Two fermions and an impurity in a one-dimensional trap

Two identical fermions A of mass 4 and an atom B of mass 1 move on a continuous line, each in a harmonic trap with ħ = ω = 1. Pairs repel by gδ(x − x′), with g(AB) = 3. E is the lowest level of even parity of the internal motion, without the centre of mass's ½.

Bounds are rounded outwards (lower ones down, upper ones up). Gaps come from the printed numbers.

In mass-scaled coordinates this is a plane oscillator, where a pair of reduced mass μ makes a δ line of strength γ = g√μ: 3√(4/5) = 2.6833 for AB. Each ordering fills a wedge of angle φ, with cos²φ = 2 × (4/5)/4² = 1/10 (71.565°) for AAB and cos²φ = (4/5) × (4/5)/1² = 16/25 (36.870°) for ABA. Free levels are 3, 5, 5, 7, 7, 7, 9, 9, …, and hard cores on all three pairs give 1 + 180°/71.565° in AAB, so 3 ≤ E ≤ 3.516.

In the free state with (1, 1) quanta along and across AA, √π V = 2 × 2.6833 × 27/100 ≈ 1.449, so first order estimates 3 + 1.449/√π = 3.818, beyond even the hard-core value.

Weinstein weakens each line by letting it act on only n Hermite modes. With G their free resolvent, each negative eigenvalue of 1/γ + G(ε) is a level lifted above ε. Take ε = 3.15 and the mode exp(−x²/2), which leaves 2.65 for the motion across. On one line G = Γ(−1.075)/2Γ(−0.575) = −1.7944. Between lines √π G = Σⱼ C(2j, j) 4⁻ʲ cos²ʲφ/(2j + 1 − ε):
AB and the other AB: −1/2.15 − (8/25)/0.15 + (96/625)/1.85 + (256/3125)/3.85 + 0.0459/5.85 + …, so the whole series gives G = −1.3990.
On the normalized difference of the AB modes, 1/γ + G = 0.3727 − 1.7944 + 1.3990 ≈ −0.023. Of one free level under 3.15, none can stay, so E ≥ 3.15. At 3.2, 0.149 lifts zero of one, too few.

Rayleigh–Ritz with polynomials in each wedge's polar coordinates gives upper bounds. Gaps are relative to the shift from 3, about 0.327.
n | trial functions | lower | upper | gap | time
1 | hard cores | 3.15 | 3.52 | 113% | 40 ms
2 | 10 | 3.325 | 3.345 | 6.1% | 50 ms
4 | 36 | 3.326851 | 3.326928 | 0.024% | 60 ms
8 | 78 | 3.3268993 | 3.3269035 | 0.0013% | 90 ms
16 | 170 | 3.32690282 | 3.32690317 | 0.00011% | 0.20 s
So 3.32690282 ≤ E ≤ 3.32690317.

The same methods enclose the other low levels of this symmetry.
level | free | bounds (lower at n = 8) | all cores hard
second | 5 | [5.302065, 5.302082] | 3 + 180°/71.565° ≈ 5.515 in AAB
third | 5 | [5.713644, 5.713645] | 1 + 360°/71.565° ≈ 6.030 in AAB
fourth | 7 | [7.283302, 7.283351] | 5 + 180°/71.565° ≈ 7.515 in AAB
fifth | 7 | [7.672426, 7.672428] | 3 + 360°/71.565° ≈ 8.030 in AAB
sixth | 7 | [7.985936, 7.985962] | 1 + 540°/71.565° ≈ 8.546 in AAB

Scaling all couplings:
g(AB) | lower at n = 16 | upper
0.3 | 3.0717162 | 3.0717163
1.5 | 3.2360940 | 3.2360942
6 | 3.4019272 | 3.4019282
30 | 3.4883464 | 3.4883491